Casimir inequalities for the spin-½ Heisenberg two-leg ladder

Each cell n ∈ ℤ has spins aₙ and bₙ of length ½ (ħ = 1), and

H = Σₙ [2 (aₙ·aₙ₊₁ + bₙ·bₙ₊₁) + 3 aₙ·bₙ].

Bound the ground-state energy per cell, e, in exact rationals by adding angular momenta.

Bounds and percentage ranges are rounded outwards (lower ends down, upper ends up). The gap and percentages come from the printed bounds.

Averaged over n, let x = ⟨aₙ·aₙ₊₁ + bₙ·bₙ₊₁⟩/2 and y = ⟨aₙ·bₙ⟩, so that e = 4x + 3y. A block here is two groups of spins, with one coupling inside each and one between them. The pairs in a group of total length A add up to [A(A + 1) − Σs(s + 1)]/2, and groups of lengths A ≥ B have a scalar product in [−B(A + 1), AB]. A block's lowest level, averaged over its images under the lattice's symmetries, is a linear inequality on the means, and a linear program combines these.

Single bonds give x ≥ −3/4 and y ≥ −3/4, so e ≥ −3 − 9/4 = −21/4 = −5.25.

Blocks of three spins:
- a₂·(a₁ + a₃) ≥ −½×(1 + 1), so x ≥ −1/2 (the last optimum had −3/4).
- a₁·(b₁ + a₂) ≥ −½×(1 + 1), so x + y ≥ −1 (was −3/2).
Then e = x + 3(x + y) ≥ −1/2 − 3 = −7/2 = −3.5. An optimal point is x = −1/2, y = −1/2.

Blocks of four spins:
- a₂·(a₁ + b₂ + a₃) ≥ −½×(3/2 + 1), so 2x + y ≥ −5/4 (was −3/2).
Then e = 2(x + y) + (2x + y) ≥ −2 − 5/4 = −13/4 = −3.25. An optimal point is x = −1/4, y = −3/4. Such blocks of five or six gain nothing in x and y alone.

All two-group blocks of up to six among seven consecutive spins (ordered a₁, b₁, a₂, …), with 7 unknowns, stay at −13/4.

From above, take products of blocks in which two groups at full length are coupled to their least total spin. The projection theorem gives the moments, and a bond between blocks has their product. Periods of 1, 2, 3 and 4 cells were searched.
- Single spins, repeated every two cells: point a₁, b₂ up and b₁, a₂ down. Then x = −1/4 and y = −1/4, so e ≤ −7/4 = −1.75.
- Pairs, repeated every cell: couple a₁ with b₁ to a singlet, so that ⟨a₁·b₁⟩ = −3/4. Then x = 0 and y = −3/4, so e ≤ −9/4 = −2.25.
- Up to five spins, repeated every two cells: couple a₁ + b₂ (spin 1) with b₁ + a₂ (spin 1) to a singlet, so that, for example, ⟨a₁·b₁⟩ = −1/2. Then x = (−2×1/2 + 2×0)/4 = −1/4 and y = −1/2, so e ≤ −5/2 = −2.5.

Numerically, weighted clusters of 13 spins certify e ≥ −2.8367 (3 s for the best cluster tried), and a matrix-product state of bond dimension 32 certifies e ≤ −2.8299 (0.7 s). The gap between the rational bounds −13/4 and −5/2 is 0.750, about 27% of |e| ≈ 2.8299. By the numerical bounds, the rational lower bound's own error is 55 to 57% of that gap.

The matrix-product state has x = −0.2796 and y = −0.5706 (uncertified). Its excess over −13/4 is the sum of each inequality's slack times its multiplier:

inequality | slack | multiplier | product
x + y ≥ −1 | 0.1498 | 2 | 0.2996
2x + y ≥ −5/4 | 0.1202 | 1 | 0.1202

These products, from the rounded means, add up to 0.4198.

With coupling J on the y bonds, e = 4x + Jy. The inequalities above give:

J | optimal x, y | e ≥
0 to 2 | −1/2, −1/4 | −2 − (1/4)J
2 to 8 | −1/4, −3/4 | −1 − (3/4)J